The saturation field of the Hubbard model on the anisotropic triangular lattice

Spin-½ electrons move on an infinite two-dimensional lattice. The bond vectors, in the lattice basis, are of two types:
  α (sides): (1,0), (0,1), with t = 1
  β (one diagonal): (1,1), with t = 0.7
Each site has six bonds.

  H = −Σ_bonds t T_ij + Σ_sites U d_i,

with T_ij = Σ_σ (c†_iσ c_jσ + h.c.), n_i = n_i↑ + n_i↓ and d_i = n_i↑ n_i↓. Here U = 5. There is n = 1 electron per site. A field adds −ω times the total Sᶻ. What is the least ω = ω_c at which the state with all spins up is a ground state?

Bounds are rounded outwards (lower ones down, upper ones up), and Lanczos's values of Δ up. Percentages come from the printed bounds.

A lower bound on ω_c. The polarized state cannot hop, and is an eigenstate of H with energy 0 per site. If one flipped spin changes H by Δ, a dilute gas of them wins for ω < −Δ. Apply S⁻_i, summed over the cells R with phase exp(ik·R) at k = (π, π). Lanczos's recursion from this state has the diagonal elements 0, 5, 5, 5, 5 and squared couplings 16, 20, 15.2, 1636/95. Two vectors give Δ = 2.5 − √(6.25 + 16) ≤ −2.2169, and further ones −2.9466, −3.1847 and −3.2887.
A larger basis has every configuration, up to translation, that H reaches in a few steps from a flip within one site. With 127 of them, the lowest Δ is about 0.000 at k = (0, 0), −1.226 at (0, π/2), −2.467 at (0, π), −2.540 at (2π/3, −2π/3), −3.403 at (2π/3, 2π/3), −3.468 at (5π/6, 5π/6), −3.087 at (π, π/2) and −3.369 at (π, π). At k = (5π/6, 5π/6), the best of 144 values scanned, the proved bounds are:
steps | configurations | ω_c is at least
1 | 7 | 2.5132
2 | 19 | 3.1411
3 | 37 | 3.3421
4 | 61 | 3.4192
6 | 127 | 3.4678
9 | 271 | 3.4809
12 | 469 | 3.4827
The flip can also fall apart. A hole at k = (5π/6, 5π/6) changes H by at most −2.7641, and a distant down electron at k = (0, 0) by at most −0.4000, so ω_c ≥ 3.1641, which is no better.

An upper bound. Spread the terms of one cell of H − ωSᶻ − μ Σ n_i over equivalent places in a cluster operator h, or in several (I, II, …). The whole is then a positive sum of symmetric copies of these, so if all spins up is lowest in each, it is an exact ground state. The table has the least ω for which this was proved, with each type of term's total shared equally and with the shares optimized. In equal sharing, each of several clusters counts once for every symmetric copy that it has per cell. Sites are named by position, so 10 is the site at (1,0).
row | sites | bonds | equal weights | optimized | excess over 3.4827 | seconds
(a) | 00 01; 00 11 | 1α; 1β | 9.758 | 8.586 | 147% | <0.1
(b) | 00 01 11 | 2α 1β | 6.014 | 5.436 | 56% | <0.1
(c) | 00 01 10 11 | 4α 1β | 5.640 | 5.054 | 45% | 0.1
(d) | 00 01 02 11 12 | 5α 2β | 5.504 | 4.798 | 38% | 0.3
(e) | 00 01 02 10 11 12 | 7α 2β | 5.416 | 4.639 | 33% | 0.8
(f) | 00 01 10 11 12 21 | 6α 3β | 6.008 | 4.615 | 33% | 0.7
(g) | 00 01 10 11 12 21 22 | 8α 4β | 5.407 | 4.486 | 29% | 3

Row (a), with sites numbered from 1 as listed, has bonds α 12 in I and β 12 in II. At ω = 8.59 and μ = 1.181, take
  h on I = −2 T_12 + 3.704(d_1 + d_2)/2 − 0.857(n_1 + n_2)/2 − 6.363(Sᶻ_1 + Sᶻ_2)/2.
  h on II = −0.7 T_12 + 1.296(d_1 + d_2)/2 − 0.324(n_1 + n_2)/2 − 2.227(Sᶻ_1 + Sᶻ_2)/2.
All spins up has −4.0385 and −1.4375. With Sᶻ lower by ½, 1, 3/2, … the lowest levels exceed that by about 0.02, 0.002, 3.20, 6.36 on I; 0.02, 0.0005, 1.13, 2.23 on II. So ω_c ≤ 8.59. The table's 8.586 has a separate certificate, not shown, with less rounded coefficients.

Row (b) has bonds α 12 23, β 13. At ω = 5.44 and μ = 2.184, take
  h = −2(T_12 + T_23)/2 − 0.7 T_13 + 2.358(d_1 + d_3)/2 + 2.642 d_2 − 0.842(n_1 + n_3)/2 − 1.342 n_2 − 3.205(Sᶻ_1 + Sᶻ_3)/2 − 2.235 Sᶻ_2.
All spins up has −4.904. The levels exceed that by about 0.02, 0.002, 0.20, 1.53, 3.67, 5.44. So ω_c ≤ 5.44. The table's 5.436 has a separate certificate.

Row (d) has bonds α 12 23 24 35 45, β 14 25. At ω = 4.81 and μ = 1.649, take
  h = −0.209 T_12 − 0.411 T_23 − 0.595 T_24 − 0.379 T_35 − 0.406 T_45 − 0.142 T_14 − 0.558 T_25 − 0.036 d_1 + 1.95 d_2 + 0.728 d_3 + 1.155 d_4 + 1.203 d_5 + 0.032 n_1 − 0.607 n_2 − 0.337 n_3 − 0.449 n_4 − 0.288 n_5 − 0.285 Sᶻ_1 − 1.525 Sᶻ_2 − 0.794 Sᶻ_3 − 1.092 Sᶻ_4 − 1.114 Sᶻ_5.
All spins up has −4.054. The levels exceed that by about 0.001, 0.002, 0.004, 0.17, 0.40, 0.95, 1.32, 2.26, 3.86, 4.81. So ω_c ≤ 4.81. The table's 4.798 has a separate certificate.

Row (e) has bonds α 12 14 23 25 36 45 56, β 15 26. At ω = 4.64 and μ = 1.74, take
  h = −0.66(T_12 + T_56)/2 − 0.332(T_14 + T_36)/2 − 0.399(T_23 + T_45)/2 − 0.609 T_25 − 0.7(T_15 + T_26)/2 + 1.369(d_1 + d_6)/2 + 3.214(d_2 + d_5)/2 + 0.417(d_3 + d_4)/2 − 0.362(n_1 + n_6)/2 − 1.102(n_2 + n_5)/2 − 0.276(n_3 + n_4)/2 − 1.343(Sᶻ_1 + Sᶻ_6)/2 − 2.59(Sᶻ_2 + Sᶻ_5)/2 − 0.707(Sᶻ_3 + Sᶻ_4)/2.
All spins up has −4.06. The levels exceed that by about 0.005, 0.0002, 0.04, 0.12, 0.31, 0.55, 0.78, 1.18, 1.59, 2.36, 3.82, 4.64. So ω_c ≤ 4.64. The table's 4.639 has a separate certificate.

Row (g) is best, and equal weights reach only 5.407. Result: 3.4827 ≤ ω_c ≤ 4.486. So no larger complex can lie more than 1.0033 per flip below the best of the trial states. The upper bound comes from row (g), by a separate certificate that is not shown.